Charge transfer with three strictly correlated electrons on 11 sites of a triangular lattice

A finite lattice model has three electrons, at most one per site. Along two unit vectors at 60°, the sites are A (1,0), B (2,0), C (1,1), D (0,2), E (0,3), F (7,0), G (6,1), H (7,1), J (5,2), K (6,2), L (5,3):

  A B         F
   C         G H
  D         J K
   E         L

The Coulomb pair energy 120/r is rounded to w = 120, 69, 60, 45, 28, 26, 24, 23, 23, 22, 20, 20, 19, 18 at squared distances r² = 1, 3, 4, 7, 19, 21, 25, 27, 28, 31, 36, 37, 39, 43. For 0 ≤ x ≤ 0.7 the mean occupations are ρ = A 0.1, B 0.3, C 0.3, D x, E 0.2, F 0.2, G 0.4, H 0.2, J 0.7 − x, K 0.3, L 0.3. A plan is a mixture of configurations (lists of occupied sites) with these means, and V(x) is the least mean repulsion of any plan.

The pair energies are
    B   C   D   E  F   G   H   J   K   L
A 120 120  69  45 20  22  18  23  19  20
B     120  60  45 24  26  22  28  23  23
C         120  69 22  24  20  26  22  23
D             120 19  22  18  24  20  22
E                 20  23  19  26  22  24
F                    120 120  60  69  45
G                        120 120 120  69
H                             69 120  60
J                                120 120
K                                    120

Lower bounds. For a potential u on the sites, let c be the least of repulsion minus summed u over the 165 configurations. Averaging over a plan gives V(x) ≥ c + Σ u_i ρ_i(x), a line of slope u_D − u_J. Each u below is optimal at the stated x, and a configuration that attains c is in brackets.
1. At x = 0, u = (0, 9, 6, 2, 5, 87, 150, 95, 152, 148, 97) has c = 162 − 300 = −138 (AJK) and Σuρ = 281.8 − 150x, so V ≥ 143.8 − 150x.
2. At x = 0.7, u = (5, 0, 31, 28, 5, 5, 32, 19, 16, 27, 5) has c = 113 − 65 = 48 (ADG) and Σuρ = 49.2 + 12x, so V ≥ 97.2 + 12x.
3. Lines 1 and 2 cross at x ≈ 0.29, where u = (0, 7, 5, 1, 4, 19, 82, 27, 83, 79, 29) has c = 165 − 165 = 0 (AGJ) and Σuρ = 136.9 − 82x, so V ≥ 136.9 − 82x.
4. Lines 1 and 3 cross at x ≈ 0.10, where u = (0, 8, 6, 2, 5, 20, 83, 28, 85, 81, 31) has c = 162 − 166 = −4 (AJK) and Σuρ = 141.1 − 83x, so V ≥ 137.1 − 83x.
5. Lines 2 and 3 cross at x ≈ 0.42, where u = (12, 16, 17, 13, 0, 21, 47, 29, 38, 43, 21) has c = 90 − 59 = 31 (AEG) and Σuρ = 85.7 − 25x, so V ≥ 116.7 − 25x.
6. Lines 3 and 5 cross at x ≈ 0.35, where u = (12, 19, 17, 13, 0, 24, 78, 32, 69, 74, 24) has c = 161 − 164 = −3 (AGK) and Σuρ = 132.1 − 56x, so V ≥ 129.1 − 56x.
7. Lines 2 and 5 cross at x ≈ 0.53, where u = (0, 4, 26, 22, 8, 9, 35, 22, 20, 30, 8) has c = 90 − 43 = 47 (AEG) and Σuρ = 56.2 + 2x, so V ≥ 103.2 + 2x.

Upper bounds. At both ends, and wherever the highest line changes, a plan attains it:
x = 0: 0.3 BGL + 0.2 CHJ + 0.1 AJK + 0.1 CJK + 0.1 EFJ + 0.1 EGJ + 0.1 FJK costs 0.3·118 + 0.2·115 + 0.1·162 + 0.1·168 + 0.1·106 + 0.1·169 + 0.1·249 = 143.8.
Lines 1 and 4, x = 6.7/67 = 0.1: 0.3 BGL + 0.2 CHJ + 0.2 EFJ + 0.1 AJK + 0.1 CJK + 0.1 DGK costs 0.3·118 + 0.2·115 + 0.2·106 + 0.1·162 + 0.1·168 + 0.1·162 = 128.8.
Lines 4 and 3, x = 0.2: 0.2 BGL + 0.2 CHJ + 0.1 AJK + 0.1 BEK + 0.1 CGL + 0.1 DFJ + 0.1 DGK + 0.1 EFJ costs 0.2·118 + 0.2·115 + 0.1·162 + 0.1·90 + 0.1·116 + 0.1·103 + 0.1·162 + 0.1·106 = 120.5.
Lines 3 and 6, x = 7.8/26 = 0.3: 0.2 BEK + 0.2 CHJ + 0.2 DFJ + 0.1 AGL + 0.1 BGL + 0.1 CGL + 0.1 DGK costs 0.2·90 + 0.2·115 + 0.2·103 + 0.1·111 + 0.1·118 + 0.1·116 + 0.1·162 = 112.3.
Lines 6 and 5, x = 12.4/31 = 0.4: 0.2 CGL + 0.1 AGL + 0.1 BDK + 0.1 BEG + 0.1 BEK + 0.1 CHJ + 0.1 DFJ + 0.1 DFK + 0.1 DHJ costs 0.2·116 + 0.1·111 + 0.1·103 + 0.1·94 + 0.1·90 + 0.1·115 + 0.1·103 + 0.1·108 + 0.1·111 = 106.7.
Lines 5 and 7, x = 13.5/27 = 0.5: 0.2 BDK + 0.2 CGL + 0.1 AEG + 0.1 BEG + 0.1 CHJ + 0.1 DFK + 0.1 DFL + 0.1 DHJ costs 0.2·103 + 0.2·116 + 0.1·90 + 0.1·94 + 0.1·115 + 0.1·108 + 0.1·86 + 0.1·111 = 104.2.
Lines 7 and 2, x = 6/10 = 0.6: 0.2 BDK + 0.1 AEG + 0.1 BDG + 0.1 CEG + 0.1 CGL + 0.1 CHL + 0.1 DFK + 0.1 DFL + 0.1 DHJ costs 0.2·103 + 0.1·90 + 0.1·108 + 0.1·116 + 0.1·116 + 0.1·103 + 0.1·108 + 0.1·86 + 0.1·111 = 104.4.
x = 0.7: 0.2 BDG + 0.2 CEG + 0.1 ADK + 0.1 BDK + 0.1 CHL + 0.1 DFK + 0.1 DFL + 0.1 DHL costs 0.2·108 + 0.2·116 + 0.1·108 + 0.1·103 + 0.1·103 + 0.1·108 + 0.1·86 + 0.1·100 = 105.6.
Mixing neighbouring plans attains it in between, so V is exact throughout. Its greatest sag below its end-to-end chord is 15.27, and relative to that the largest gap was 83% with 2 lines, 25% with 3 or 4, 9.3% with 5 and 4.8% with 6.

At a kink two potentials are optimal, so their difference stops a combination of counts n from fluctuating:
x | slope | in every optimal plan
0.1 | −150 → −83 | 67n(ACDE) + 66n(B) + n(L) = 67, and also n(ABCDE) = 1
0.2 | −83 → −82 | n(A) − n(JKL) = −1
0.3 | −82 → −56 | 26n(J) + 17n(KL) + 16n(EG) + 7n(FH) = 33, and also n(EGJ) = 1
0.4 | −56 → −25 | 3n(ACDE) − 28n(GJK) = −25
0.5 | −25 → 2 | 21n(CD) + 20n(E) + 5n(H) − n(KL) − 6n(J) = 20, and also n(CDE) = 1
0.6 | 2 → 12 | 9n(D) + 8n(AC) − n(BFJ) = 8, and also n(ACD) = 1
For any bias b between −150 and −83, V(x) − bx is least at x = 0.1.